Bound states of a waveguide junction with four leads

← A · · ·
· B · · ·
· C · ↑ ·
D E F G H
↓ · I · ↓

A to I are unit squares. Each arrow continues its row or column to infinity. With hard walls, bound the eigenvalues λₙ of −∇² below the continuum.

Bounds are rounded outwards (lower ones down, upper ones up). Gaps and binding energies come from the printed numbers.

The leads are 1 wide, so the continuum's edge is π² = 9.869604. Hersch's method gives each shared border its own number p, and adds p∫ψ² over that border to the energy on one side and −p∫ψ² on the other, which changes nothing in total. Each piece then separates into intervals with these Robin coefficients at their ends (∞ at walls), and λ₁ is at least the lowest piece's level. The table gives each interval's two coefficients and its ground state, with rounded constants and coordinates measured within the piece, and adds up the exact levels, each rounded down.

piece | x ends: ground state | y ends: ground state | level ≥
A | (2.04, ∞): sin(2.30(1−x)) | (−0.8, ∞): sin(0.759(1−y)) | 5.27 + 0.57 = 5.84
B | (∞, ∞): sin(πx) | (−2, 0.8): cosh(2.03(1−y) + 0.42) | 9.86 − 4.13 = 5.73
C | (∞, ∞): sin(πx) | (−2, 2): exp(−2y) | 9.86 − 4.00 = 5.86
D | (∞, −0.8): sin(0.759x) | (2.04, ∞): sin(2.30(1−y)) | 0.57 + 5.27 = 5.84
E | (0.8, −0.1): cos(0.707x − 0.85) | (∞, 2): sin(2.29y) | 0.49 + 5.23 = 5.72
F | (0.1, 0.2): cos(0.539x − 0.18) | (2.1, ∞): sin(2.31(1−y)) | 0.29 + 5.33 = 5.62
G | (−0.2, 0.8): cos(0.604x + 0.32) | (∞, 2.04): sin(2.30y) | 0.36 + 5.27 = 5.63
H | (−0.8, ∞): sin(0.759(1−x)) | (2.04, ∞): sin(2.30(1−y)) | 0.57 + 5.27 = 5.84
I | (∞, ∞): sin(πx) | (∞, −2.1): sinh(2.03y) | 9.86 − 4.12 = 5.74

The leads at A, D, G and H, with p = −2.04, have π² − 2.04² ≥ 5.70. So λ₁ ≥ 5.62.

Cutting off a lead 1.5 widths down with a Robin wall of coefficient κ leaves a tail that costs at least its threshold minus κ². So λₙ is at least the smaller of that and the cut region's n-th level, which finite elements bound by Lehmann–Goerisch. The same functions, with tails that decay at the rate κ, give upper bounds. Binding is the edge minus the upper bound.

n | κ | lower | upper | binding/edge | gap/binding
1 | 1.734 | 6.86067 | 6.86112 | 30.5% | 0.015%
2 | 1.441 | 7.79061 | 7.79090 | 21.1% | 0.014%
3 | 0.8298 | 9.18040 | 9.18069 | 6.98% | 0.042%
4 | 0.7712 | 9.27411 | 9.27452 | 6.03% | 0.069%

Neumann cuts at the arrows' tails leave level 5 at or above 10.20, so exactly four levels lie below the edge. The maps give the trial probabilities in percent (uncertified), with the sign of ψ, or ± where both signs matter.

n = 1, with 5% in the leads (rounding makes the sum 99%):
 · <1  ·  ·  ·
 · <1  ·  ·  ·
 ·  4  ·  ·  ·
 4 22 33 22  4
 ·  ·  5  ·  ·

n = 2, with 12% in the leads:
  ·  <1   ·   ·   ·
  ·  <1   ·   ·   ·
  ·  +7   ·   ·   ·
+12 +27  ±3 −27 −12
  ·   ·  <1   ·   ·

n = 3, with 27% in the leads:
  · +39   ·   ·   ·
  · +19   ·   ·   ·
  ·  +3   ·   ·   ·
 +1  ±1  −5  ±1  +3
  ·   ·  −1   ·   ·

n = 4, with 26% in the leads:
  ·  +7   ·   ·   ·
  ·  +3   ·   ·   ·
  ·  <1   ·   ·   ·
−16  ±5 +20  ±4 −13
  ·   ·  +6   ·   ·